The transverse-field Ising model on a doubly bridged pair of triangles, at Γ = 2

With Pauli matrices on 6 sites, H = C − Γ Σ Xᵢ and C = Σ J ZᵢZⱼ over 8 bonds:
J = 1 on 1–2, 1–3, 2–3, 2–5, 3–4, 4–5, 4–6, 5–6
Bound the lowest energy E₀.

Bounds are rounded outwards (lower ones down, upper ones up), and the values g(b) are rounded down before they are summed. Errors come from the printed bounds.

C is least, −4, in 10 configurations, such as {2,4} down, which frustrates 1–3, 5–6. So −4 − 6×2 = −16 ≤ E₀ ≤ −12, the energy with every X = 1. Give each site half of its bonds' energy, of size at most ½Σ|J|. Xᵢ anticommutes with that, so E₀ ≥ −2×√(2² + 1²) − 4×√(2² + 1.5²) ≥ −14.473. That ignores frustration. Sharing out only 0.85C, and bounding the rest by C's minimum, E₀ ≥ −0.15×4 − 2×√(2² + 0.85²) − 4×√(2² + 1.275²) ≥ −14.434.

No off-diagonal element is positive, so E₀ ≥ min Hψ/ψ over configurations, for any ψ > 0 (Barta). Take ψ = r^(C/2) with r = 0.808. If flipping site i raises C by 2bᵢ, then Hψ/ψ = Σ g(bᵢ) with g(b) = −b/2 − 2×0.808ᵇ, which is at least −2.556 at b = 3, −2.306 at 2, −2.116 at 1, −2 at 0, −1.976 at −1, −2.064 at −2, −2.292 at −3. The worst configuration at each value of C:
C | configurations | down spins of the worst | Hψ/ψ
−4 | 10 | {2,4} | 2g(3) + 2g(1) + 2g(0) ≥ −13.344
−2 | 16 | {1,4} | g(3) + g(2) + g(1) + g(0) + 2g(−1) ≥ −12.93
0 | 14 | {2,3} | g(2) + 2g(1) + 2g(−1) + g(−2) ≥ −12.554
2 | 16 | {2} | g(3) + g(0) + 2g(−1) + g(−2) + g(−3) ≥ −12.864
4 | 6 | {1} | g(2) + 2g(−1) + g(−2) + 2g(−3) ≥ −12.906
8 | 2 | {} | 2g(−2) + 4g(−3) ≥ −13.296
So Barta's bound is E₀ ≥ −13.344.

The eigenvector certifies −12.86300 ≤ E₀ ≤ −12.86299. It has mean X ≈ 0.94, and weight ≈ 0.35 on the 10 minima of C. Optimized Barta and Rayleigh bounds, with sizes counted after symmetry, and errors from that upper end relative to the 0.86299 that it gains below −12:
  log ψ ∝ C (1 parameter): −13.336 (55%) and −12.848 (1.7%)
  a weight per bond (3 parameters): −13.160 (34%) and −12.8535 (1.1%)
  + ZᵢZⱼ at distance 2 (5 parameters): −12.905 (4.9%) and −12.86279 (0.023%)
  + all ZᵢZⱼ (6 parameters): −12.888 (2.9%) and −12.86290 (0.010%)
  + any function of each bᵢ (7 parameters): −12.875 (1.4%) and −12.86296 (<0.01%)
Minimizing ⟨H⟩ subject only to ⟨O†O⟩ ≥ 0 needs no enumeration. It gives −12.903 (4.6%; 20 moments) with O spanned by 1 and single Paulis, −12.903 (4.6%; 34 moments) with bond ZZ too and −12.86302 (<0.01%; 142 moments, 0.1 s) with all bond strings.

The two simple lower bounds at other fields, each retuned, with wC shared out among the sites and the rest bounded by C's minimum:
Γ | w | anticommutation ≥ | r | Barta ≥ | E₀ ≤
0.25 | 0.1 | −5.31 | 0.46 | −4.78 | −4.58
1 | 0.4 | −9.22 | 0.695 | −8.07 | −7.53
3 | 1 | −19.75 | 0.86 | −18.98 | −18.60
10 | 1 | −60.55 | 0.9525 | −60.34 | −60.19